An electron outside a charged metal sphere

The sphere has radius a = 3 and charge 1, and the electron has ℓ = 1. At height z, with the centrifugal term included, v = 0.25/z − 0.25/(z + 6) − 2.5/(z + 3)² + 1/(z + 3). In atomic units H = −½ d²/dz² + V on the continuum z > 0, with a hard wall at 0 and V = −v. Enclose E, the second level.

Bounds are rounded outwards (lower ones down, upper ones up). Gaps come from the printed numbers.

Near 0, v ≈ 0.25/z + 1/72, and far out v ≈ 1/(z + 3) − 1/(z + 3)² + 13.5/(z + 3)⁴.

Some values, each from the unrounded v:
z | z·v | V
0.4 | 0.266 | −0.664
1 | 0.308 | −0.308
3 | 0.458 | −0.153
7 | 0.640 | −0.0915
10 | 0.715 | −0.0715
20 | 0.833 | −0.0416
30 | 0.882 | −0.0294
70 | 0.946 | −0.0135

Temple's E ≥ ⟨H⟩ − variance/(ρ − ⟨H⟩) needs a floor ρ under all but two levels. Counting nodes in a staircase below V gives ρ = −0.0261.

Lehmann's and Ritz's bounds from z (1 + (α − 0.25)z)exp(−αz), with a geometric sequence of α chosen afresh in each row. The moments (uncertified) are Ritz's, and the variance is that of the mixture with the highest Temple bound. Gaps are relative to the binding at the best upper bound.
functions | first α | ratio | ⟨z⟩ | ⟨v⟩ | variance | lower | upper | gap/binding | seconds, given the α
2 | 0.2 | 1.2 | 17.4 | 0.0559 | 2.9e-5 | −0.0434 | −0.0414 | 0.046 | 0.02
3 | 0.24 | 1.3 | 13.9 | 0.0681 | 1.2e-6 | −0.043080 | −0.043015 | 0.0015 | 0.02
4 | 0.2 | 1.3 | 14.0 | 0.0682 | 6.2e-7 | −0.043045 | −0.043012 | 7.7e-4 | 0.03
6 | 0.2 | 1.3 | 14.0 | 0.0681 | 7.5e-8 | −0.0430182 | −0.0430169 | 3.0e-5 | 0.03
9 | 0.2 | 1.2 | 14.0 | 0.0681 | 7.0e-10 | −0.043017352 | −0.043017314 | 8.8e-7 | 0.03

So −0.043017352 ≤ E ≤ −0.043017314. Half of the variance comes from z < 11 with two functions, and from z < 2.1 with 9. The state is bound by about 1170 meV, 0.74 nm above the wall on average.

Varying a:
a | lower | upper
1.05 | −0.052131 | −0.052126
2.1 | −0.046775 | −0.046774
3 | −0.043018 | −0.043017
4.2 | −0.039092 | −0.039091
8.4 | −0.030715 | −0.030714